Closed-form bounds for a C₂₄H₁₆ hydrocarbon with five hexagons in the Hubbard model

The molecule is C₂₄H₁₆, with the SMILES C=Cc1cc2ccc3cc(-c4ccccc4)cc4ccc(c1)c2c34. Its 24 carbons, numbered in that order, have one π orbital each, and the 28 bonds are 1–2–…–16, 17–18–19–20–21–22, 23–24, 3–22, 5–23, 8–24, 10–17, 11–16, 18–24 and 21–23. The Hamiltonian is H = −t Σ hᵢⱼ + U Σ nᵢ↑nᵢ↓, where hᵢⱼ = Σσ (c†ᵢσ cⱼσ + h.c.) hops along a bond. Here t = 1 and U = 8, so energies are in units of t.

We bracket E₀, the lowest energy of this finite lattice model with 24 π electrons, from the bond graph and its spectrum. Working figures are rounded, while bounds come from interval arithmetic.

Bounds are rounded outwards (lower ones down, upper ones up), and working figures to the nearest. Gaps and percentages come from the printed bounds, and a percentage after “at least” is rounded down.

The graph is bipartite, with the 12 atoms 1, 3, 5, 7, 9, 11, 13, 15, 17, 19, 21 and 24 on one sublattice and 12 on the other, so by Lieb's theorem the ground state has spin 0. Its adjacency matrix A has no zero eigenvalues, and the eigenvalues are ±x, where y = x² solves y¹² − 28y¹¹ + 337y¹⁰ − … + 144 = 0. So x = 2.56135, 2.24167, 2, 1.80194, 1.63914, 1.30891, 1.24698, 1 (twice), 0.80542, 0.60473 and 0.44504. Dropping the repulsion gives E₀ ≥ −2Σx ≥ −33.311.

Langer and Mattis's bound splits H − 48 by spin, into two copies of Tσ + 2Σsᵢ(nᵢσ − ½), where Tσ is one spin's hopping and sᵢ = 2nᵢ,−σ − 1 = ±1 is conserved. With s the diagonal matrix of those signs, each is at least −½tr√(A² + 4 − 2(As + sA)). Changing sign on one sublattice reverses only the last term, so by concavity it can be dropped:
E₀ ≥ 48 − tr√(A² + 4) ≈ 48 − 2(3.2497 + 3.0042 + 2.8284 + 2.6920 + 2.5859 + 2.3902 + 2.3569 + 2×2.2361 + 2.1561 + 2.0894 + 2.0489) = −11.7478, and the certified bound is E₀ ≥ −11.748.

Counting closed walks avoids the eigenvalues. From tr A² = 56, Jensen's inequality gives E₀ ≥ 48 − 24√(7/3 + 4) ≥ −12.399. The graph has 28 bonds, 41 two-bond paths, 60 three-bond paths, nine three-armed stars and five 6-cycles, so tr A⁴ = 2×28 + 4×41 = 220 and tr A⁶ = 2×28 + 12×41 + 6×60 + 12×9 + 12×5 = 1076. The Gauss rule with these moments of y = x² has nodes at the roots of 134y² − 844y + 741, 1.0545 and 5.2440, with weights 16.6741 and 7.3259. It can only overestimate √(y + 4), whose fourth derivative is negative, so E₀ ≥ −11.761, which recovers 98% of the 0.651 that Jensen lost.

For upper bounds, let the two spins fill the negative levels of −A with opposite staggered potentials ±Δ. At Δ = 3.7, with ω = √(x² + Δ²), each eigenvalue ±x contributes −x²/ω to the hopping energy and Δ/ω to the total staggered moment.

x | eigenvalues | ω | x²/ω | Δ/ω
2.56135 | 2 | 4.50006 | 1.45787 | 0.82221
2.24167 | 2 | 4.32609 | 1.16158 | 0.85528
2.00000 | 2 | 4.20595 | 0.95103 | 0.87971
1.80194 | 2 | 4.11546 | 0.78897 | 0.89905
1.63914 | 2 | 4.04682 | 0.66392 | 0.91430
1.30891 | 2 | 3.92470 | 0.43653 | 0.94275
1.24698 | 2 | 3.90448 | 0.39825 | 0.94763
1.00000 | 4 | 3.83275 | 0.26091 | 0.96536
0.80542 | 2 | 3.78665 | 0.17131 | 0.97712
0.60473 | 2 | 3.74909 | 0.09754 | 0.98691
0.44504 | 2 | 3.72667 | 0.05315 | 0.99284

The hopping energy is −13.40394, and the moment per atom is m = 0.929043. Each atom's double occupancy is (1 − mᵢ²)/4, and uneven moments only lower the total, so this spin-density wave's repulsion is at most 48(1 − m²) ≈ 6.57020, and E₀ ≤ −6.833. A self-consistent unrestricted determinant reaches −6.845, with |n↑ − n↓| = 0.97 (1), 0.94 (2, 4, 6, 7, 9, 12, 13, 14, 15, 16, 17, 19, 20, 22) and 0.91 (3, 5, 8, 10, 11, 18, 21, 23, 24) on the atoms in brackets.

A product of singlets puts the six-electron ground state on the hexagons {3, 4, 5, 21, 22, 23}, {8, 9, 10, 17, 18, 24} and {11, 12, 13, 14, 15, 16} (at most −2.0481 each) and the two-electron one on 1–2, 6–7 and 19–20 (4 − √20 = −0.4721 each). The other seven bonds average to zero, so E₀ ≤ −7.560.

With the product of singlets, −11.748 ≤ E₀ ≤ −7.560, a gap of 55% of that state's binding energy from separate atoms. A matrix-product state of bond dimension 200 reaches −8.825, so at least 30% of that gap is on the upper side. Redoing the closed-form constructions at other U, with Δ retuned (to 0, the free determinant, for U ≤ 2), gives:

U | E₀ ≥ | ≤ spin-density wave | ≤ product of singlets | gap to the best of these
0.5 | −30.485 | −30.310 | −27.122 | 0.58%
1 | −27.993 | −27.310 | −24.487 | 2.5%
2 | −23.869 | −21.310 | −19.936 | 12%
4 | −18.085 | −12.827 | −13.491 | 34%
16 | −6.625 | −3.478 | −3.919 | 69%